The order of the low levels of He₄H₂⁸⁺ (line, R = 1.25 bohr)

Two electrons move in the continuum around fixed nuclei: He(1), He(2), H(1), H(2), He(3) and He(4) lie on a line in that order, with spacing R, where R = 1.25. In atomic units Ĥ = h₁ + h₂ + 1/r₁₂, with h = −∇²/2 − 2/r_He(1) − 2/r_He(2) − 1/r_H(1) − 1/r_H(2) − 2/r_He(3) − 2/r_He(4). Energies omit the nuclear repulsion, 1/1.25 + 2·2/1.25 + 2·4/1.25 + 4·2/2.5 + 2·2/3.75 + 4/3.75 + 2·4/5 + 4/6.25 ≈ 17.973. The point group is D∞h, of whose rotations about the z axis only multiples of 45° are used to sort the states. Levels are numbered 1¹Σg⁺, 2¹Σg⁺, … in each sector. How much of their order can be proved?

Bounds are rounded outwards (lower ones down, upper ones up). Gaps come from the printed numbers.

The states of h below −2.33 are counted by the eigenvalues above 1 of its Birman–Schwinger kernel. Expanding that in 3036 Sturmians, with a bound on the rest, shows that eigenvalue number 20 is at most 0.987, so there are only 19: 5×σg + 4×σu + 2×πu + 2×πg + δg. Gaussian orbitals |i⟩ approximate those, and πu + σu + πg more allow for correlation. Bounds on their residuals prove h ≥ Σ eᵢ|i⟩⟨i| − 2.33(1 − P), where P projects on all 24. These are the main ones used below, with their radius about the centre of charge, their mean inverse distance from each kind of centre (which shows where they sit) and their e:

orbital | √⟨r²⟩ | ⟨1/r_He(1)⟩ | ⟨1/r_He(2)⟩ | ⟨1/r_H(1)⟩ | e
1σg | 2.20 | 0.61 | 1.06 | 0.59 | −5.849
1σu | 2.26 | 0.64 | 1.08 | 0.56 | −5.823
2σg | 2.22 | 0.70 | 0.56 | 0.84 | −4.823
2σu | 2.76 | 0.94 | 0.64 | 0.53 | −4.588
3σg | 2.3 | 0.69 | 0.74 | 0.75 | −4.122

Without repulsion a configuration has its bare energy, the sum of its e. A state with an electron outside P is only known to lie above −5.849 − 2.33 = −8.179, a ceiling on every bound from these orbitals. Bazley's projection restores part of the repulsion: by Cauchy–Schwarz, 1/r₁₂ is at least the operator that is (Q r₁₂ Q)⁻¹ on a set Q of configurations and 0 elsewhere, so that replacement lowers every level. Here Q holds all 576 products, and the true Ĥ in the same space gives upper bounds (33 s). Each gap is relative to the level's distance below the one-electron ion at −5.847.

level | leading configuration (uncertified) | its bare energy | lower | upper | gap
1¹Σg⁺ | (1σg)² 53% | −5.849 − 5.849 = −11.698 | −11.425 | −11.419 | 0.11%
1³Σu⁺ | 1σg 1σu over 99% | −5.849 − 5.823 = −11.672 | −11.424 | −11.418 | 0.11%
1¹Σu⁺ | 1σg 1σu 90% | −5.849 − 5.823 = −11.672 | −10.695 | −10.590 | 2.2%
2¹Σg⁺ | (1σu)² 47% | −5.823 − 5.823 = −11.646 | −10.692 | −10.585 | 2.3%
1³Σg⁺ | 1σg 2σg 77% | −5.849 − 4.823 = −10.672 | −10.326 | −10.316 | 0.22%
2³Σu⁺ | 1σu 2σg 73% | −5.823 − 4.823 = −10.646 | −10.290 | −10.280 | 0.23%
2¹Σu⁺ | 1σu 2σg 59% | −5.823 − 4.823 = −10.646 | −10.290 | −10.271 | 0.43%
3¹Σg⁺ | 1σg 2σg 62% | −5.849 − 4.823 = −10.672 | −10.275 | −10.256 | 0.43%
3³Σu⁺ | 1σg 2σu 66% | −5.849 − 4.588 = −10.437 | −9.950 | −9.921 | 0.71%
2³Σg⁺ | 1σu 2σu 68% | −5.823 − 4.588 = −10.411 | −9.932 | −9.903 | 0.71%
3¹Σu⁺ | 1σg 2σu 37% | −5.849 − 4.588 = −10.437 | −9.776 | −9.711 | 1.7%
4¹Σg⁺ | 1σu 2σu 36% | −5.823 − 4.588 = −10.411 | −9.771 | −9.707 | 1.7%
3³Σg⁺ | 1σg 3σg 88% | −5.849 − 4.122 = −9.971 | −9.502 | −9.460 | 1.2%
4³Σu⁺ | 1σu 3σg 88% | −5.823 − 4.122 = −9.945 | −9.481 | −9.441 | 1.1%
5¹Σg⁺ | (2σg)² 47% | −4.823 − 4.823 = −9.646 | −9.374 | −9.266 | 3.2%
4¹Σu⁺ | 1σu 3σg 51% | −5.823 − 4.122 = −9.945 | −9.334 | −9.178 | 4.7%

The same calculation puts every other level at −9.163 or above, so exactly 9·1 + 7·3 = 30 states lie lower, counting each level's spin and spatial degeneracy. The proved order is {1¹Σg⁺, 1³Σu⁺} < {1¹Σu⁺, 2¹Σg⁺} < 1³Σg⁺ < {2³Σu⁺, 2¹Σu⁺, 3¹Σg⁺} < {3³Σu⁺, 2³Σg⁺} < {3¹Σu⁺, 4¹Σg⁺} < {3³Σg⁺, 4³Σu⁺} < {5¹Σg⁺, 4¹Σu⁺}, with chains of overlapping enclosures in braces. Within braces, 2³Σu⁺ lies below 3¹Σg⁺. Repulsion puts 2³Σu⁺ below 3¹Σg⁺, although 1σu 2σg starts 0.026 above 1σg 2σg.

Separate Temple–Lehmann bounds with correlated Gaussians narrow 1¹Σg⁺ to [−11.420023, −11.419883], 1³Σu⁺ to [−11.4192999, −11.4192395] and 1¹Σu⁺ to [−10.60888, −10.60737]. That sharpens the order to 1¹Σg⁺ < 1³Σu⁺ < {2¹Σg⁺, 1¹Σu⁺} < 1³Σg⁺ < {2³Σu⁺, 2¹Σu⁺, 3¹Σg⁺} < {3³Σu⁺, 2³Σg⁺} < {3¹Σu⁺, 4¹Σg⁺} < {3³Σg⁺, 4³Σu⁺} < {5¹Σg⁺, 4¹Σu⁺}. Within braces, 2³Σu⁺ lies below 3¹Σg⁺.

Where one configuration makes up at least half of both a triplet and a singlet of the same symmetry, the best of these enclosures test Hund's rule. The means are those of the pure configuration in each spin:

configuration | levels | ⟨r₁₂⟩ | ⟨1/r₁₂⟩ | singlet − triplet | lower level
1σg 1σu | 1³Σu⁺, 1¹Σu⁺ | 4.18, 1.12 | 0.252, 1.20 | [0.8103595, 0.8119299] | triplet
1σg 2σg | 1³Σg⁺, 3¹Σg⁺ | 2.83, 2.58 | 0.453, 0.652 | [0.041, 0.070] | triplet
1σu 2σg | 2³Σu⁺, 2¹Σu⁺ | 2.91, 2.58 | 0.466, 0.626 | [−0.010, 0.019] | undecided
1σu 3σg | 4³Σu⁺, 4¹Σu⁺ | 2.84, 2.75 | 0.482, 0.678 | [0.107, 0.303] | triplet